Bound states of a network with five attractive vertices and one lead

The wires are BC, CD, CE, DE, EF of length 2; AB, AF of length 3. A half-infinite lead starts at B. A continuous ψ has the energy ∫ψ′² + Σαψ(vertex)², with α = −3/2 at A and F; α = −1 at D; α = −1/2 at C and E; α = 0 at B. Count the levels λ = −κ² below the continuum, and bound them.

Bounds on λ and κ are rounded outwards (lower ones down, upper ones up), and for the supersolution κ coth κℓ is rounded down and κ/sinh κℓ up. Percentages and factors come from the printed bounds, and are rounded up.

For given vertex values, named after the vertices, the least energy is approached with ψ linear on the wires and nearly constant on the leads:

−5A²/6 + 5B²/6 + C² + E² − 2F²/3 − 2AB/3 − 2AF/3 − BC − CD − CE − DE − EF
= −(5/6)(A + 2B/5 + 2F/5)² + (29/30)(B − 15C/29 + 4F/29)² − (16/29)(F − C/8 + 29E/32)² + (3/4)(C − 2D/3 − 3E/4)² − (1/3)(D + 21E/8)² + (213/64)E².

With three negative squares, there are exactly three negative levels.

Cutting every wire at its midpoint lowers all levels, and forcing ψ = 0 at a vertex's neighbours raises the lowest. Either way, each attractive vertex is left at the centre of a star, whose κ solves one equation.

vertex | cut star | pinned star
A | κ[2 tanh(3κ/2)] = 3/2, κ ≤ 0.87 | κ[2 coth(3κ)] = 3/2, κ ≥ 0.731
C, E | κ[3 tanh(κ)] = 1/2, κ ≤ 0.42 | unbound: Σ1/ℓ = 3/2 ≥ 1/2
D | κ[2 tanh(κ)] = 1, κ ≤ 0.772 | unbound: Σ1/ℓ = 1 ≥ 1
F | κ[tanh(κ) + tanh(3κ/2)] = 3/2, κ ≤ 0.93 | κ[coth(2κ) + coth(3κ)] = 3/2, κ ≥ 0.692

So −0.865 ≤ λ₁ ≤ −0.534.

For given vertex values, the least energy plus κ²∫ψ² is a quadratic form. Its matrix Q has the diagonal α + κ×(leads) + Σκ coth κℓ and the off-diagonals −κ/sinh κℓ. At κ = 0.82, (κ coth κℓ, κ/sinh κℓ) is (0.884, 0.331) for ℓ = 2; (0.832, 0.142) for ℓ = 3. Rounded down and applied to (20, 2, 2, 3, 4, 20), Q gives

A: 0.164×20 − 0.142×(2 + 20) = 0.156
B: 2.536×2 − 0.142×20 − 0.331×2 = 1.57
C: 2.152×2 − 0.331×(2 + 3 + 4) = 1.325
D: 0.768×3 − 0.331×(2 + 4) = 0.318
E: 2.152×4 − 0.331×(2 + 3 + 20) = 0.333
F: 0.216×20 − 0.142×20 − 0.331×4 = 0.156

Such a positive vector with no negative row (a supersolution) makes Q positive semidefinite, so λ₁ ≥ −0.6724. In general Q has one negative pivot for each level below −κ². Take the pivots from A to F.

At κ = 0.814 they are 0.153, 2.39, 2.09, 0.706, 1.87, 0.0042, and at 0.813 the negative one is F's −0.00018, so −0.6626 ≤ λ₁ ≤ −0.6609.
At κ = 0.642 they are −0.160, 2.29, 1.68, 0.409, 1.11, 0.0020, and at 0.641 the negative ones are A's −0.16 and F's −0.0019, so −0.4122 ≤ λ₂ ≤ −0.4108.
At κ = 0.484 they are −0.420, 1.81, 1.34, 0.157, −0.753, 0.0056, and at 0.483 the negative ones are A's −0.42, E's −0.78 and F's −0.0028, so −0.23426 ≤ λ₃ ≤ −0.23328.

Against those upper bounds, κ² of the deepest cut stars overstates the binding energies by at most 31%, 85% and a factor of 2.6, and the supersolution, with κ set just above the numerical ground state's, overstates the first by at most 1.8%.